Density-matrix conditions for a seven-site cluster with 15 bonds in the attractive Hubbard model

The seven sites have one orbital each, and the 15 bonds are 1–2–…–7, 1–4, 1–6, 1–7, 2–5, 2–7, 3–6, 3–7, 4–7 and 5–7. The Hamiltonian is H = −Σ tᵢⱼhᵢⱼ + U Σ nᵢ↑nᵢ↓, where hᵢⱼ = Σσ (c†ᵢσ cⱼσ + h.c.) hops along a bond. The hopping tᵢⱼ is 0.3 on 1–2, 1–4, 1–6, 2–3, 2–5, 3–4, 3–6, 4–5 and 5–6, and 1 on the other bonds, with U = −4.

We bound E₀, the lowest energy of this finite lattice model with eight electrons and any spin, by minimizing ⟨H⟩ under conditions that every two-electron density matrix obeys. The dual solutions are verified in interval arithmetic.

Bounds are rounded outwards (lower ones down, upper ones up, after a tiny safety margin that can shift even round values). Gaps, gains and their percentages come from the printed numbers.

The one-electron levels are −2.940, 0 (four times), 0.900 and 2.040, so eight free electrons leave an open shell, with six in the four orbitals at 0. The best determinant found gives E₀ ≤ −18.300 and a Lanczos vector of spin 0 over 1225 determinants gives E₀ ≤ −18.941, a correlation energy of 0.641.

Averaged over spin rotations and the 72 permutations of the sites that preserve H, the one- and two-electron density matrices have 49 distinct entries, which fix ⟨H⟩ and are tied by ⟨Σnᵢ⟩ = 8 and ⟨c†c(Σnᵢ − 8)⟩ = 0. Condition D asks for ⟨A†A⟩ ≥ 0 for every combination A of products cc, which gives blocks of 28 singlet and 21 triplet pairs. Alone, it lets all 28 electron pairs take the ground state of two electrons with the one-body terms divided by 7. That energy is at least −4.0758 for a singlet and −0.4201 for a triplet, so E₀ ≥ 28×(−4.0758) = −114.1224. This puts 6.62 electrons in one orbital.

Q does the same for c†c†, and G for c†c less a constant, with 49 charge and 49 spin operators. T1 and T2 ask for ⟨A†A + AA†⟩ ≥ 0 with A made of ccc or of c†cc, in which three-electron terms cancel; T2 has 343 spin-½ and 147 spin-3/2 operators. Symmetry splits the blocks further.

conditions | largest block | seconds | E₀ ≥ | gap/correlation energy
DQ | 11 | 0.05 | −64.936 | 7176%
DG | 15 | 0.05 | −19.160 | 34%
DQG | 15 | 0.06 | −19.115 | 27%
DQG + T1 | 30 | 0.1 | −19.073 | 21%
DQG + T2 terms within a bond | 30 | 0.1 | −19.097 | 24%
DQG + T2 terms on any two sites | 39 | 0.1 | −19.035 | 15%
DQG + T1 + T2 | 93 | 0.8 | −18.971 | 4.7%

The optima found violate the missing conditions by these lowest eigenvalues, for A with a unit vector of coefficients over distinct products of spin orbitals.

optimum | Q (singlet, triplet) | G (charge, spin) | T1 (spin ½, 3/2) | T2 (spin ½, 3/2)
D | −2.4, −2.4 | −3.2, −20 | −2.6, −2.6 | −20, −20
DQ | imposed | −1.9, −2.1 | −0.45, −0.44 | −2.1, −2.2
DG | −0.054, −0.028 | imposed | −0.082, −0.036 | −0.11, −0.058
DQG | imposed | imposed | −0.046, −0.025 | −0.094, −0.029
DQG + T1 | imposed | imposed | imposed | −0.027, −0.018

A most violated T2 operator at the DQG optimum has 0.4%, 35.6% and 64.0% of its weight on one, two and three sites. Of the 0.144 that T1 and T2 gain together, T1 alone brings 29% and T2 within bonds 13%. Taking one block out of DQG lowers its unrounded bound by 45.549 for G's spin block, 0.039 for Q's singlets, 0.036 for D's singlets and 0.024 for G's charge block, and by under 0.001 for D's triplets or Q's triplets. Some of the uncertified optimal moments compare with the symmetry-averaged trial state's as follows.

moment | DQ | DQG | all five | trial state
⟨n₁⟩ | 1.139 | 1.211 | 1.212 | 1.214
⟨n₇⟩ | 1.165 | 0.735 | 0.726 | 0.719
⟨n₁↑n₁↓⟩ | 2.277 | 0.561 | 0.559 | 0.560
⟨n₇↑n₇↓⟩ | 2.187 | 0.242 | 0.215 | 0.209
⟨h₁₂⟩ | 0.056 | 0.232 | 0.223 | 0.215
⟨h₁₇⟩ | 0.230 | 0.675 | 0.681 | 0.682
⟨S₁·S₂⟩ | −0.001 | −0.008 | −0.007 | −0.007
⟨S₁·S₇⟩ | −0.016 | −0.031 | −0.036 | −0.038
natural occupation 3 | 1.127 | 1.348 | 1.334 | 1.327
natural occupation 4 | 1.127 | 1.348 | 1.334 | 1.327
natural occupation 5 | 1.127 | 1.348 | 1.334 | 1.327
natural occupation 6 | 1.078 | 0.589 | 0.634 | 0.664

As the electron number N varies, the first three rungs give these lower bounds.

N | best determinant | trial spin | E₀ ≤ | DQ | DG | DQG | last gap/correlation energy
4 | −10.655 | 0 | −11.227 | −25.667 | −11.321 | −11.313 | 15%
5 | −11.695 | 1/2 | −11.986 | −41.231 | −13.304 | −13.291 | 448%
6 | −14.434 | 0 | −15.110 | −60.871 | −15.275 | −15.256 | 22%
7 | −15.488 | 1/2 | −15.818 | −84.001 | −17.227 | −17.197 | 418%
8 | −18.300 | 0 | −18.941 | −64.936 | −19.160 | −19.115 | 27%
9 | −19.261 | 1/2 | −19.611 | −49.144 | −21.067 | −20.985 | 393%
10 | −22.204 | 0 | −22.693 | −37.386 | −22.925 | −22.775 | 17%